A one-dimensional cluster A₂B with contact forces

The real line holds two bosons A of mass 9 and one particle B of mass 1. H = Σpᵢ²/2mᵢ + Σgᵢⱼδ(xᵢ − xⱼ) over three pairs (ħ = 1), where g(AA) = −2 and g(AB) = −1. Is A₂B stable, and where is the bottom E of its spectrum?

Decimal bounds, including those on the margin of stability, are rounded outwards (lower ones down, upper ones up). Percentages come from the printed bounds.

A pair of reduced mass μ has the cusp exp(−κ|x|), with κ = −μg: κ(AA) = 2 × 9/2 = 9 and κ(AB) = 1 × 9/10 = 9/10. So A₂ is bound at −½ × 9 × 2 = −9 and AB is bound at −½ × 9/10 × 1 = −9/20.

Hall–Post: the internal kinetic energy is the sum of the pairs' relative ones with weights (mᵢ + mⱼ)/19, and each weight divides that pair's energy. That gives E ≥ −9/(18/19) − 2 × (9/20)/(10/19) = −1121/100 = −11.210000.

Barta: E is at least the least Hψ/ψ of any positive ψ. The product ψ of the three cusps cancels every δ, and decays in each gap at the rate a = Σκ of the pairs spanning it. With vᵢ = −∂ᵢ ln ψ/mᵢ, the two orderings up to reflection have
ordering | a | v | Hψ/ψ = −Σ½mv² | probability
AAB | 99/10, 9/5 | −11/10, 9/10, 9/5 | −1089/200 − 729/200 − 81/50 = −1071/100 | 11/12
ABA | 99/10, 99/10 | −11/10, 0, 11/10 | −1089/200 − 1089/200 = −1089/100 | 1/12
The least value, in ABA, proves E ≥ −1089/100 = −10.890000. The probabilities go as 1/Πa, halved for ABA with no separate mirror image, and averaging gives E ≤ −429/40 = −10.725000.

The v need not be a gradient. Squaring ∂ᵢ + mᵢvᵢ proves E ≥ −max Σ½mv² whenever the separation speeds of two neighbours, before and after their exchange, add up to at least −2g: 4 for AA and 2 for AB. The optimum rounds to this, with v reversed and negated in mirror images.
ordering | v | Σ½mv²
AAB | −1.1, 0.9, 1.81 | 10.72805
ABA | −1.09, 0, 1.09 | 10.6929
In AAB, for instance, AA has 2 × 2 = 4 and AB has 0.91 + 1.09 = 2 with ABA. Hence E ≥ −10.72805.

For an upper bound, let the rate in a gap depend freely on the two groups that it separates: a = 9.9 for A–AB and 1.8 for B–A₂.
ordering | probability | v | Σ½mv² | contacts Σga
AAB | 0.9167 | −1.1, 0.9, 1.8 | 10.71 | −19.8 − 1.8 = −21.6
ABA | 0.0833 | −1.1, 0, 1.1 | 10.89 | −9.9 − 9.9 = −19.8
The unrounded entries give E ≤ −10.725000, and sums of 3, 8 and 24 such functions, with identical particles told apart and then symmetrized, give −10.725036, −10.725040 and −10.725042 (0.33 s).

Against E ≤ −10.725042, relative gaps are 4.5% for Hall–Post, 1.5% for Barta and 0.00039% for the unrounded v, whose bound is −10.725084 (5 ms). Uncertified, the optimum's multipliers (and the trial state) give probability 0.916 (0.916) to AAB and 0.084 (0.084) to ABA, while ⟨δ⟩ is 9.07 (9.07) for AA and 1.66 (1.66) for AB.

Thresholds are −9 for B + A₂ and −9/20 for A + AB. So A₂B is stable, by at least 1.725042 and at most 1.725084, against B + A₂.